The order of 2 forms of CMgN, by two-sided energy bounds

A. MgCN is linear, in the order Mg–C–N along z. It has Mg–C = 2.09 Å and C–N = 1.17 Å. Its state is the lowest ²A₁ in C₂v, from 8σ² 2π⁴ 9σ¹.
B. MgNC is linear, in the order Mg–N–C along z. It has Mg–N = 1.95 Å and N–C = 1.18 Å. Its state is the lowest ²A₁ in C₂v, from 2π⁴ 8σ² 9σ¹.

At each geometry Ĥ is the Coulomb Hamiltonian of 7 electrons (18 more are frozen) in 10 orbitals: the highest occupied orbitals of restricted Hartree–Fock in cc-pVTZ, and the virtual combinations that complete the ANO-RCC-MB space by largest overlap. Its rounded integrals define a finite-basis problem, not the continuum one. Bound the energy differences, in mEh, from k Lanczos steps on each Hartree–Fock (HF) determinant. Bounds are rounded outwards. Widths are taken from the printed bounds; other table entries, intermediate steps and diagnostics use unrounded values.

As exceptions, Ritz differences and bounds on differences come from bounds that are already rounded.

Count each spectrum from its own HF energy (−291.960 Eh for A), so that the first Lanczos element is a₁ = 0. Later diagonal elements are a_k, and off-diagonal ones b_k. β is the second level rounded down, proved by an untimed Cholesky factorization of the whole matrix with its lowest state lifted. Percentages are the largest uncertified weights of excitations.
form | HF energy | states | second level | β | largest part of b₁² | b₁ | a₂ | b₂
A | 0 | 3516 | 50% 2π → 4π | 157 | 57% 2π² → 4π² | 384.94 | 1771.10 | 778.50
B | −12.38279 | 3516 | 64% 8σ → 9σ | 127 | 64% 2π² → 4π² | 333.02 | 1645.52 | 757.47

The lowest Ritz value U is an upper bound, and Temple's U − σ²/(β − U) a lower one. Lehmann's, the best from the same moments, is the lowest level after adding the diagonal element that makes β an eigenvalue. Take k = 2. For A, U = 1771.10/2 − √(1771.10²/4 + 384.94²) ≈ −80.05, with the residual σ = 778.50×80.05/√(384.94² + 80.05²) = 158.50, so Temple gives −80.05 − 158.50²/237.05 ≈ −186.1. Lehmann's extra element is 157 + 778.50²/(1771.10 − 157 + 384.94²/157) = 393.9, which gives −170.7. For B, U = 1645.52/2 − √(1645.52²/4 + 333.02²) ≈ −64.84, with the residual σ = 757.47×64.84/√(333.02² + 64.84²) = 144.76, so Temple gives −64.84 − 144.76²/191.84 ≈ −174.1. Lehmann's extra element is 127 + 757.47²/(1645.52 − 127 + 333.02²/127) = 366.9, which gives −156.9.

To enclose the difference between B and A (uncertified, 4.690), start from that of the HF energies, add a bound on the first one's correlation energy, and subtract the opposite bound on the second's. The correlation energies shown use Lehmann's bound:
k | ms | correlation, A | correlation, B | Ritz difference (no bound) | Temple | Lehmann | width/difference
1 | 27 | [−943.9, 0] | [−873.3, 0] | −12.4 | [−885.7, 931.6] | [−885.7, 931.6] | 390
2 | 55 | [−170.7, −80.0] | [−156.9, −64.8] | 2.8 | [−106.5, 109.0] | [−89.3, 93.6] | 39
3 | 83 | [−109.3, −90.7] | [−92.5, −74.2] | 4.12 | [−19.6, 28.6] | [−14.2, 22.8] | 7.9
4 | 110 | [−97.8, −93.2] | [−80.6, −76.3] | 4.52 | [−1.2, 11.0] | [0.2, 9.2] | 1.9
6 | 170 | [−94.64, −94.18] | [−77.55, −77.14] | 4.66 | [3.98, 5.49] | [4.24, 5.12] | 0.19
8 | 230 | [−94.364, −94.311] | [−77.291, −77.235] | 4.69 | [4.588, 4.778] | [4.637, 4.747] | 0.023
10 | 280 | [−94.344, −94.331] | [−77.273, −77.258] | 4.69 | [4.644, 4.736] | [4.675, 4.704] | 0.0062
12 | 330 | [−94.340, −94.337] | [−77.268, −77.264] | 4.69 | [4.679, 4.701] | [4.686, 4.694] | 0.0017

Against the uncertified −94.34 and −77.27, the printed upper bounds at k = 4 are off by 1.14 and 0.97, which cancel to 0.17 in their difference. In the enclosure they add, along with Lehmann's 3.46 and 3.33, to 8.9 before its own rounding. The first row to prove that B lies above A is k = 4. Hartree–Fock has them the other way round, by 12.4.

form | largest weights (uncertified) | correlation, k = 12 | above A | kJ/mol | CCSD(T), kJ/mol
A | 93% ROHF and 4.4% 2π² → 4π² | [−94.340, −94.337] | 0 | 0 | 0
B | 94% ROHF and 4.0% 2π² → 4π² | [−77.268, −77.264] | [4.686, 4.694] | [12.30, 12.33] | −5.9

No other symmetry of the same spin in this space falls below these bounds. The last column, uncertified, correlates the valence electrons in all of cc-pVTZ. It reverses B and A, an effect of the small space that the bounds do not cover.